Intermediate Hamiltonians for a sum of two powers in two dimensions

In the continuum in two dimensions, H = −∇² + V(r) (ħ = 1, mass ½), with V(r) = r² + 4r^(3/2). Bound the lowest level E with m = 0 and with |m| = 1, by splitting off a solvable harmonic Hamiltonian H₀ and projecting the rest on N functions. Errors, in brackets, are relative to the kinetic energy.

Bounds are rounded outwards (lower ones down, upper ones up). Errors come from the printed numbers.

Write H = H₀ + W with W > 0. By Cauchy–Schwarz, W ≥ Σ|i⟩(B⁻¹)ᵢⱼ⟨j| for any N functions, where Bᵢⱼ = ⟨i|1/W|j⟩. Bazley takes H₀'s lowest eigenstates, so the levels are bounded below by those of an N×N matrix, but capped at the first level of H₀ that is left out. Ritz's upper bound uses ⟨i|W|j⟩ in place of B⁻¹. Integrals and eigenvalues are enclosed in interval arithmetic, and errors are measured from the middle of a validated node count's interval. The tables give that matrix's lowest eigenvalue, the cap, and the resulting bounds.

For m = 0, 4.68039 < E < 4.68040, with a kinetic energy near 2.07, and the next level is between 12.5384 and 12.5385, with a kinetic energy near 5.60. The base potential r² leaves W = 4r^(3/2). H₀'s levels begin 2, 6 and 10, and its first two reduced radial functions are √r e^(−r²/2) and (1 − r²)√r e^(−r²/2). In the first, ⟨1/W⟩ ≈ 0.906402, whose inverse 1.10326 replaces ⟨W⟩ ≈ 3.67625. For N = 2, with normalized functions, B ≈ [[0.9064025, 0.6798019], [0.6798019, 0.7364520]] and B⁻¹ ≈ [[3.58560, −3.30979], [−3.30979, 4.41305]].
N | matrix's lowest | cap | lower | Ritz | lower, next level
1 | 3.103 | 6 | 3.10 (76%) | 5.68 (48%) | 6.00 (117%)
2 | 3.903 | 10 | 3.90 (38%) | 4.89 (10%) | 10.00 (45%)
3 | 4.387 | 14 | 4.38 (15%) | 4.728 (2.3%) | 11.42 (20%)
4 | 4.567 | 18 | 4.56 (5.8%) | 4.693 (0.61%) | 11.84 (12%)
6 | 4.6527 | 26 | 4.652 (1.4%) | 4.6818 (0.068%) | 12.40 (2.5%)

Lowering the base to r² − 6 makes W more nearly constant, but lowers the caps. In its lowest state, ⟨1/W⟩ ≈ 0.1108118, whose inverse 9.02431 replaces ⟨W⟩ ≈ 9.67625. For N = 2, with normalized functions, B ≈ [[0.1108118, 0.02448215], [0.02448215, 0.08191001]] and B⁻¹ ≈ [[9.66237, −2.88799], [−2.88799, 13.0717]].
N | matrix's lowest | cap | lower | Ritz | lower, next level
1 | 5.024 | 0 | 0.00 (226%) | 5.68 (48%) | 0.0 (224%)
2 | 4.6697 | 4 | 4.00 (33%) | 4.89 (10%) | 4.00 (152%)
3 | 4.6598 | 8 | 4.659 (1.0%) | 4.728 (2.3%) | 8.00 (81%)
4 | 4.6704 | 12 | 4.670 (0.50%) | 4.693 (0.61%) | 12.00 (9.6%)
6 | 4.67814 | 20 | 4.6781 (0.11%) | 4.6818 (0.068%) | 12.523 (0.28%)
The cap sets the lower bound on E at N = 1 and 2.
The lowered base gives the better lower bound on E at N = 2, 3, 4 and 6.

For |m| = 1, 8.82088 < E < 8.82089, with a kinetic energy near 3.93, and the next level is between 16.2823 and 16.2824, with a kinetic energy near 7.29. With the base r², H₀'s levels begin 4, 8 and 12, and its first two reduced radial functions are r^(3/2) e^(−r²/2) and (1 − r²/2)r^(3/2) e^(−r²/2). In the first, ⟨1/W⟩ ≈ 0.2266006, whose inverse 4.41305 replaces ⟨W⟩ ≈ 6.43344. For N = 2, with normalized functions, B ≈ [[0.2266006, 0.1201731], [0.1201731, 0.2053568]] and B⁻¹ ≈ [[6.39892, −3.74460], [−3.74460, 7.06088]].
N | matrix's lowest | cap | lower | Ritz | lower, next level
1 | 8.413 | 8 | 8.00 (21%) | 10.44 (41%) | 8.00 (114%)
2 | 8.319 | 12 | 8.31 (13%) | 9.21 (9.9%) | 12.00 (59%)
3 | 8.595 | 16 | 8.59 (5.9%) | 8.915 (2.4%) | 15.70 (8.0%)
4 | 8.7392 | 20 | 8.739 (2.1%) | 8.845 (0.61%) | 15.74 (7.4%)
6 | 8.8086 | 28 | 8.808 (0.33%) | 8.8228 (0.049%) | 16.17 (1.5%)
The cap sets the lower bound on E at N = 1.

Lowering the base to r² − 6 makes W more nearly constant, but lowers the caps. In its lowest state, ⟨1/W⟩ ≈ 0.0863297, whose inverse 11.5835 replaces ⟨W⟩ ≈ 12.4334. For N = 2, with normalized functions, B ≈ [[0.0863297, 0.0204367], [0.0204367, 0.0716538]] and B⁻¹ ≈ [[12.4222, −3.54300], [−3.54300, 14.9665]].
N | matrix's lowest | cap | lower | Ritz | lower, next level
1 | 9.584 | 2 | 2.00 (174%) | 10.44 (41%) | 2.0 (196%)
2 | 8.8715 | 6 | 6.00 (72%) | 9.21 (9.9%) | 6.0 (141%)
3 | 8.8015 | 10 | 8.801 (0.51%) | 8.915 (2.4%) | 10.00 (86%)
4 | 8.8085 | 14 | 8.808 (0.33%) | 8.845 (0.61%) | 14.00 (31%)
6 | 8.81861 | 22 | 8.8186 (0.058%) | 8.8228 (0.049%) | 16.264 (0.25%)
The cap sets the lower bound on E at N = 1 and 2.
The lowered base gives the better lower bound on E at N = 3, 4 and 6.